¹³⁸Ba in the g7/2–d5/2–d3/2–h11/2–s1/2 shell model with a contact force, spin 2

¹³⁸Ba is modelled as six protons outside an inert ¹³²Sn core, in the finite basis of the orbits 0g7/2, 1d5/2, 1d3/2, 0h11/2 and 2s1/2 at ε = 0, 1, 2.4, 2.8 and 3 MeV. They interact only through the contact force −C b³ δ(r₁ − r₂), for oscillator orbitals of length b, with C = 80 MeV. Bound E, the lowest of the 3,995 levels with spin I = 2 and either parity.

Bounds are rounded outwards (lower ones down, upper ones up). Gaps come from the printed numbers, and each set of other percentages is rounded to sum to 100%, counting any unlisted rest.

Some diagonal elements of the interaction V, in MeV:
g7/2–g7/2, J = 0, 2, 4, 6: −3.06, −0.73, −0.36, −0.18
g7/2–d5/2, J = 1…6: 0, −0.10, 0, −0.22, 0, −0.59
g7/2–d3/2, J = 2…5: −0.86, 0, −0.27, 0
d5/2–d5/2, J = 0, 2, 4: −2.80, −0.64, −0.27
d5/2–d3/2, J = 1…4: 0, −0.32, 0, −1.07
d3/2–d3/2, J = 0, 2: −1.86, −0.37
Between J = 0 pairs in g7/2, d5/2, d3/2, h11/2, s1/2, V ≈ [−3.06, −1.45, −1.18, −3.24, −0.74; −1.45, −2.80, −2.28, −1.68, −1.04; −1.18, −2.28, −1.86, −1.37, −0.85; −3.24, −1.68, −1.37, −3.79, −0.85; −0.74, −1.04, −0.85, −0.85, −2.56].

Average over all determinants of (g7/2)⁶. Pair counts times means of the unrounded V are 15·(−0.4375) for g7/2–g7/2. With Σε = 0, this centroid, taken without regard to spin, is −6.56.

H is the sum over 15 pairs of V + (ε₁ + ε₂)/5, whose lowest eigenvalues are at least −8.514 (J = 0⁺), −2.534 (J = 2⁺), −2.237 (J = 0⁺) and −1.246 (J = 4⁺). So E ≥ 15·(−8.514) ≥ −127.71. By Yang's bound one pair state holds at most 6·28/(2·32) = 21/8 pairs, so filling the multiplets gives E ≥ (21/8)·(−8.514) + (99/8)·(−2.534) ≥ −53.71.

Minimizing ⟨H⟩ over two-body density matrices that obey necessary conditions gives a lower bound. Coupled to good angular momentum, the matrix has 160 entries, with ⟨I²⟩ = 6 (which fixes the spin only on average). D, Q and G require ⟨O†O⟩ ≥ 0 for O = aa, a†a† and a†a, and T1 and T2 require ⟨O†O + OO†⟩ ≥ 0 for a†a†a† and a†a†a, in blocks labelled by the rank and parity of O. Where a row's optimum clearly violates a block not yet imposed, one is named.
conditions | blocks, largest size | E ≥ | gap | violated eigenvalue | time
D | 17, 9 | −87.91 | 1079% | G(1⁺): −1.0 | 40 ms
DQ | 34, 9 | −87.91 | 1079% | G(1⁺): −1.0 | 60 ms
DG | 37, 14 | −19.28 | 84% | T2(7/2⁺): −0.029 | 0.1 s
DQG | 54, 14 | −19.28 | 84% | T2(7/2⁺): −0.029 | 0.2 s
+T1 | 81, 37 | −19.28 | 84% | T2(7/2⁺): −0.029 | 1 s
+T2 | 112, 118 | −19.07 | 81% | – | 17 s
From above, diagonalization in the better parity sector (29,325 states, 2 s) gives −13.46. So −19.07 ≤ E ≤ −13.46 MeV, with the lower bound from the +T2 row, whose own certificate isn't printed. Gaps to that upper bound are shares of 6.90 MeV, the trial state's gain below the centroid.

In the trial state, the DQG certificate's squares make up its gap of 5.82 MeV (G 98%, D 2%). Of its 20 G blocks, these matter most. Listed, from unrounded values, are the lowest eigenvalue at the DQ optimum, the MeV lost if the block is dropped, its squares' value in the trial state, and the main transitions in its leading square.
block | eigenvalue | loss | value | transitions
(1⁺) | −1.03 | 7.0 | 0.45 | 22% d5/2→d5/2, 19% g7/2→g7/2, 18% d3/2→d5/2
(3⁺) | −0.93 | 1.5 | 1.48 | 42% h11/2→h11/2, 31% d5/2→d5/2, 6% d5/2→g7/2
(5⁺) | −0.84 | 0.90 | 1.13 | 67% h11/2→h11/2, 13% g7/2→g7/2, 10% d5/2→g7/2
(2⁻) | −0.57 | 0.11 | 0.22 | 79% h11/2→g7/2, 21% g7/2→h11/2
(4⁻) | −0.34 | 0.043 | 0.38 | 33% h11/2→g7/2, 25% h11/2→d3/2, 21% d3/2→h11/2
(3⁻) | −0.41 | 0.029 | 0.18 | 45% h11/2→d5/2, 26% h11/2→g7/2, 22% d5/2→h11/2
(6⁻) | −0.36 | 0.024 | 0.48 | 31% h11/2→g7/2, 16% s1/2→h11/2, 13% h11/2→s1/2
(2⁺) | −0.97 | 0.019 | 0.47 | 35% d3/2→g7/2, 14% d5/2→g7/2, 11% s1/2→d5/2

The orbits' occupations (uncertified), and the number of pairs in the fullest J = 0 state:
optimum | g7/2 | d5/2 | d3/2 | h11/2 | s1/2 | pairs
DQ | 1.90 | 1.26 | 0.91 | 1.42 | 0.52 | 10.69
DQG | 2.91 | 1.26 | 0.49 | 1.18 | 0.17 | 2.49
+T1 | 2.91 | 1.26 | 0.49 | 1.18 | 0.17 | 2.49
+T2 | 2.83 | 1.29 | 0.50 | 1.22 | 0.16 | 2.48
diagonalization | 3.02 | 1.31 | 0.52 | 0.95 | 0.19 | 1.47

With ⟨H⟩ ≤ −13.46 added, the last rung proves that the lowest state has, on average, 0.35 to 5.59 nucleons in g7/2, 0.00 to 4.09 in d5/2, 0.00 to 2.52 in d3/2, 0.00 to 3.65 in h11/2 and 0.00 to 1.72 in s1/2. So g7/2 holds at least 0.41 fewer than the 6 of simple filling.